³⁷Ar in the s1/2–d3/2 shell model with a surface delta force

³⁷Ar is modelled as four protons and five neutrons outside an inert ²⁸Si core, in the finite basis of the orbits 1s1/2 and 0d3/2 at ε = 0 and 1.3 MeV. They interact only through the surface delta force −4πA δ(Ω₁₂), with all radial integrals set to 1 and A = 1 MeV for pairs of isospin 0 and 0.7 MeV for isospin 1. Bound the ground-state energy E, the lowest of 21 levels.

Bounds are rounded outwards (lower ones down, upper ones up). Gaps come from the printed numbers.

Diagonal elements of the interaction V, in MeV:
s1/2–s1/2, J = 0, 1: −0.70, −1.00
s1/2–d3/2, J = 1, 2: −2.00, −1.20 (T = 0) and 0, −0.56 (T = 1)
d3/2–d3/2, J = 0…3: −1.40, −1.20, −0.28, −1.20
Between J = 0 pairs in s1/2, d3/2, V ≈ [−0.70, −0.99; −0.99, −1.40].

Average over all determinants of protons (s1/2)² (d3/2)², neutrons (s1/2)² (d3/2)³. Pair counts times means of the unrounded V, isospin 0 then 1, are 3·(−1.000) + 3·(−0.700) for s1/2–s1/2, 5·(−1.500) + 15·(−0.350) for s1/2–d3/2 and 3.75·(−1.200) + 6.25·(−0.467) for d3/2–d3/2. With Σε = 6.5, this centroid gives E ≤ −18.76.

H is the sum over 36 pairs of V + (ε₁ + ε₂)/8, whose lowest eigenvalues, with their (J, T), are at least −2.786 (1, 0), −1.896 (0, 1), −1.153 (1, 0) and −1.038 (2, 0). So E ≥ 36·(−2.786) ≥ −100.30. By Sasaki's bound one pair state holds at most (9 − 1)/2 = 4 pairs, so filling the multiplets gives E ≥ 12·(−2.786) + 12·(−1.896) + 12·(−1.153) ≥ −70.02.

Minimizing ⟨H⟩ over two-body density matrices that obey necessary conditions gives a lower bound. Coupled to good angular momentum, the matrix has 15 entries, with ⟨T²⟩ ≥ 3/4. D, Q and G require ⟨O†O⟩ ≥ 0 for O = aa, a†a† and a†a, and T1 and T2 require ⟨O†O + OO†⟩ ≥ 0 for a†a†a† and a†a†a, in blocks labelled by the rank and isospin of O. Where a row's optimum clearly violates a block not yet imposed, one is named.
conditions | blocks, largest size | E ≥ | gap | violated eigenvalue | time
D | 6, 3 | −78.92 | 2386% | G(1, 0): −5.3 | 10 ms
DQ | 12, 3 | −23.08 | 79% | G(1, 0): −0.25 | 20 ms
DG | 14, 4 | −23.27 | 86% | Q(1, 0): −0.15 | 30 ms
DQG | 20, 4 | −21.72 | 22% | – | 30 ms
+T1 | 27, 5 | −21.72 | 22% | – | 40 ms
+T2 | 36, 17 | −21.72 | 22% | – | 70 ms
From above, Hartree–Fock (70 ms) gives −20.18 and diagonalization (21 states, 7 ms) gives −21.18. So −21.72 ≤ E ≤ −21.18 MeV, with the lower bound from the DQG row, whose own certificate isn't printed. Gaps to that upper bound are shares of 2.42 MeV, the trial state's gain below the centroid.

In the trial state, the DQG certificate's squares make up its gap of 0.54 MeV (G 87%, Q 13%). Of its 8 G blocks, this matters most. Listed, from unrounded values, are the lowest eigenvalue at the DQ optimum, the MeV lost if the block is dropped, its squares' value in the trial state, and the main transitions in its leading square.
block | eigenvalue | loss | value | transitions
(1, 0) | −0.25 | 1.4 | 0.46 | 61% d3/2→d3/2, 22% s1/2→s1/2, 14% d3/2→s1/2

The orbits' occupations (uncertified), and the number of pairs in the fullest J = 0 isotriplet, with I the total spin:
optimum | s1/2 | d3/2 | pairs | ⟨I²⟩
DQ | 3.38 | 5.62 | 2.93 | −6.4
DQG | 3.34 | 5.66 | 2.23 | 0.5
+T1 | 3.34 | 5.66 | 2.23 | 0.5
+T2 | 3.34 | 5.66 | 2.24 | 0.5
Hartree–Fock | 3.61 | 5.39 | 2.45 | 6.9
diagonalization | 3.54 | 5.46 | 2.54 | 3.8
The +T2 optimum is still no state, as an odd number of nucleons has ⟨I²⟩ ≥ 3/4.

Neighbouring nuclei, with the same H, have these two lower bounds and upper bound:
nucleus | DQG | +T2, proton number fixed exactly | E ≤
³⁵Ar | −16.52 | −15.22 | −14.57
³⁶Ar | −20.19 | −20.02 | −19.97
³⁷Ar | −21.72 | −21.34 | −21.18
For ³⁷Ar itself, fixing the proton number sharpens the result to E ≥ −21.34 MeV. Removing a neutron from ³⁷Ar changes E by 1.16 to 1.37 MeV.